Slowest relaxation of a stirred mixture of 3 species

N particles react by
A + B ⇌ A + C, k = 9 forward, 3 back
A + B ⇌ B + C, k = 6 forward, 4 back
A + C ⇌ 2C, k = 9 forward, 6 back
2B ⇌ B + C, k = 9 forward, 3 back
2B ⇌ 2C, k = 27 forward, 3 back
at rates k·nn′/N, or k·n(n − 1)/N for like reactants. Bound the master equation's least nonzero decay rate Δ, over all compositions, as N → ∞.

All bounds are rounded outwards (lower ones down, upper ones up). The percentage width comes from the printed bounds.

Write dp/dt = −Hp/N. Detailed balance holds at A:B:C = 2:1:3, so H is similar to a sum of positive terms hᵢⱼ, one for each pair of particles. Two particles: H = [[15,−3,0,−4,0], [−9,12,0,0,−12], [0,0,72,−3,−6], [−6,0,−18,7,0], [0,−9,−54,0,18]] on AB,AC,BB,BC,CC; and H = 0 on any other pair. So a pair term has norm at most 78.283.

Upper bounds. The fractions obey a′ = −6ab − 9ac + 4bc + 6c², b′ = −9ab + 3ac − 63b² + 3bc + 6c², c′ = 15ab + 6ac + 63b² − 7bc − 12c². Near an equilibrium, linear observables are eigenfunctions up to an error of order 1/√N, so each nonzero eigenvalue x of the linearized dynamics is at least Δ. Among the species present, its matrix is minus the Jacobian. For absent species it is instead minus the rate matrix of one such particle in that background, which counts as lost when a reaction leaves two of them. For example, by composition A:B:C,
1:0:0 has [[0,0,0], [0,15,−3], [0,−9,12]], x(x² − 27x + 153) = 0, so Δ ≤ (27 − 3√13)/2 ≤ 8.092.
2:1:3 has [[33,0,−22], [0,135,−45], [−33,−135,67]]/6, x(6x² − 235x + 1485) = 0, so Δ ≤ 7.922.

Lower bounds. H² sums products of pair terms that coincide (≥ 0), share one particle (T) or are disjoint (R ≥ 0). If T + tR ≥ κH for n particles and some fixed t, averaging over the n-subsets of N particles gives T + tR(n − 3)/(N − 3) ≥ κH(N − 2)/(n − 2). For large N the left side is at most H², so Δ ≥ κ/(n − 2). For n = 3, κ is the least generalized eigenvalue away from the zero mode. On the class of connected states on which H acts:
AAB,AAC,ABB,ABC,ACC,BBB,BBC,BCC,CCC: H = [[30,−6,0,−4,0,0,0,0,0], [−18,24,0,0,−12,0,0,0,0], [0,0,102,−6,−6,0,−8,0,0], [−12,0,−36,34,−6,0,0,−20,0], [0,−18,−54,−9,42,0,0,0,−36], [0,0,0,0,0,216,−6,−6,0], [0,0,−12,0,0,−54,86,−6,−18], [0,0,0,−15,0,−162,−18,32,0], [0,0,0,0,−18,0,−54,0,54]], T = [[504,−162,72,−168,60,0,0,80,0], [−486,342,0,144,−432,0,0,0,432], [36,0,4926,−444,−288,216,−1328,132,360], [−504,144,−2664,1092,−186,1296,504,−784,108], [270,−648,−2592,−279,1692,0,1728,108,−2376], [0,0,36,36,0,31266,−1230,−912,108], [0,0,−1992,126,288,−11070,3080,−18,−900], [180,0,594,−588,54,−24624,−54,1394,0], [0,324,1620,81,−1188,2916,−2700,0,2268]], κ = 0.1946
So Δ ≥ 0.194.

Lower bounds on Δ as n grows. Knabe's version uses only the n-particle gap ε and the pair term's norm, and the other columns are κ/(n − 2):
n | largest matrix | gap ε of H ≥ | Knabe (ε − 78.283)/(n − 2) | t = 0 | t = 1 | t = 100 | seconds
3 | 9 | 14.06 | none | 0.194 | 0.194 | 0.194 | 0.02
4 | 14 | 19.84 | none | 0.796 | 1.37 | 3.58 | 0.02
5 | 20 | 24.36 | none | 1.15 | 2.16 | 5.12 | 0.03
7 | 35 | 34.85 | none | 1.55 | 3.32 | 6.89 | 0.03
10 | 65 | 55.54 | none | 1.81 | 4.64 | 7.74 | 0.04
15 | 135 | 98.39 | 1.54 | 1.97 | 6.14 | 7.900 | 0.09
25 | 350 | 181.2 | 4.47 | 2.08 | 7.07 | 7.910 | 0.7

So 7.910 ≤ Δ ≤ 7.922, a width of 0.15% of the upper bound. A worst state (uncertified) at n = 25, t = 100 has mean composition 35:16:49%, against 33:17:50% for the best equilibrium above.